Seven quantum particles joined as a network of 11 bonds: bounds from springs

Seven distinguishable particles of mass 1 move in the three-dimensional continuum at zero total momentum. They are bonded along 12, 13, 15, 16, 17, 23, 34, 37, 45, 56, 57, and H = Σpᵢ²/2mᵢ + Σ_bonds v(r), with ħ = 1. Bound the ground-state energy E for v = −1/r and v = r.

Bounds are rounded outwards (lower ones down, upper ones up), and the constants in their formulas in the safe direction. Percentages come from the printed numbers.

If the kinetic energy is at least Σap², with each p conjugate to its bond, then E is at least the sum of the lowest levels e(a) of ap² + v. The naive split divides each particle's 1/2m equally among its bonds. Any springs kr²/2 on the bonds give a split that wastes nothing: if their ground state has ⟨r²⟩ = (3/2)D on a bond, then a = kD²/2 and p = Σₗ⟨rₗ·r⟩pₗ/⟨r²⟩ (optimized Hall–Post). In the tables D, a and e are rounded down in turn, and sums count each bond of a row. For k = 1 the normal modes' z = ω² solve (z² − 6z + 7)(z² − 8z + 11)(z² − 8z + 14) = 0, and are 1.59, 1.76, 2.59, 4.41, 5.41, 6.24, so Σω = ΣD ≈ 11.12.
bonds | naive a | D | a
12, 16 | 1/10 + 1/4 = 7/20 | 1.05087 | 0.55216
13, 15 | 1/10 + 1/8 = 9/40 | 0.88985 | 0.39591
17 | 1/10 + 1/6 = 4/15 | 0.93518 | 0.43728
23, 56 | 1/4 + 1/8 = 3/8 | 1.06896 | 0.57133
34, 45 | 1/8 + 1/4 = 3/8 | 1.09603 | 0.60064
37, 57 | 1/8 + 1/6 = 7/24 | 0.98693 | 0.48701

For v = −1/r, scaling gives e(a) = −0.25/a. The best springs obey k ∝ 1/D^(3/2), solved by iteration (0.06 s) and rounded.
bond | naive e | e at k = 1 | tuned k | D | a | e
12 (×2) | −0.7143 | −0.4528 | 0.68 | 1.2450 | 0.5270 | −0.4744
13 (×2) | −1.1112 | −0.6315 | 1 | 0.9613 | 0.4620 | −0.5412
17 | −0.9375 | −0.5718 | 0.97 | 0.9805 | 0.4662 | −0.5363
23 (×2) | −0.6667 | −0.4376 | 0.65 | 1.2839 | 0.5357 | −0.4667
34 (×2) | −0.6667 | −0.4163 | 0.58 | 1.3846 | 0.5559 | −0.4498
37 (×2) | −0.8572 | −0.5134 | 0.85 | 1.0727 | 0.4890 | −0.5113
Summing over bonds gives E ≥ −8.9697 (naive), −5.4750 (k = 1) and −5.4231 (tuned k). Parabolas α + 0.11 kr²/2 that touch v lie above it, so envelope theory gives Σα + (3/2)Σω ≤ −7.2184 + 14.4992 × √0.11, and E ≤ −2.4095. A Gaussian with variances sD has ⟨H⟩ ≤ 3.6248/s − 8.1685/√s, so E ≤ −4.6019 at s = 0.788. Write it as exp(−ρ²/4s). Any function of this hyperradius ρ sees at most −0.80552∇² − 33.188/ρ in 18 dimensions, the operator that reproduces those terms, so E ≤ −4.7313.
Thus −5.4231 ≤ E ≤ −4.7313. Relative to the best upper bound, the three splits fall short by 90%, 16% and 15%, and the envelope misses by 49%. Tuning the springs closes 7% of the gap left at k = 1.

For v = r, scaling gives e(a) ≥ 2.3381 a^(1/3). The best springs obey k ∝ 1/√D, solved by iteration (0.06 s) and rounded.
bond | naive e | e at k = 1 | tuned k | D | a | e
12 (×2) | 1.647 | 1.91815 | 0.91 | 1.09557 | 0.54612 | 1.91113
13 (×2) | 1.422 | 1.71683 | 1 | 0.90868 | 0.41284 | 1.74096
17 | 1.504 | 1.77466 | 0.98 | 0.95092 | 0.44308 | 1.78247
23 (×2) | 1.686 | 1.94010 | 0.9 | 1.11830 | 0.56276 | 1.93035
34 (×2) | 1.686 | 1.97273 | 0.89 | 1.15349 | 0.59208 | 1.96331
37 (×2) | 1.550 | 1.83953 | 0.95 | 1.01171 | 0.48618 | 1.83849
Summing over bonds gives E ≥ 17.486 (naive), 20.54934 (k = 1) and 20.55095 (tuned k). Parabolas α + 0.813 kr²/2 that touch v lie above it, so envelope theory gives Σα + (3/2)Σω ≤ 7.253 + 16.098 × √0.813, and E ≤ 21.769. A Gaussian with variances sD has ⟨H⟩ ≤ 4.0244/s + 17.952 √s, so E ≤ 20.610 at s = 0.586. Functions of its hyperradius see at most −0.89432∇² + 4.2905 ρ in 18 dimensions, so E ≤ 20.598.
Thus 20.55095 ≤ E ≤ 20.598. Relative to the best upper bound, the three splits fall short by 15%, 0.24% and 0.23%, and the envelope misses by 5.7%. Tuning the springs closes 3% of the gap left at k = 1.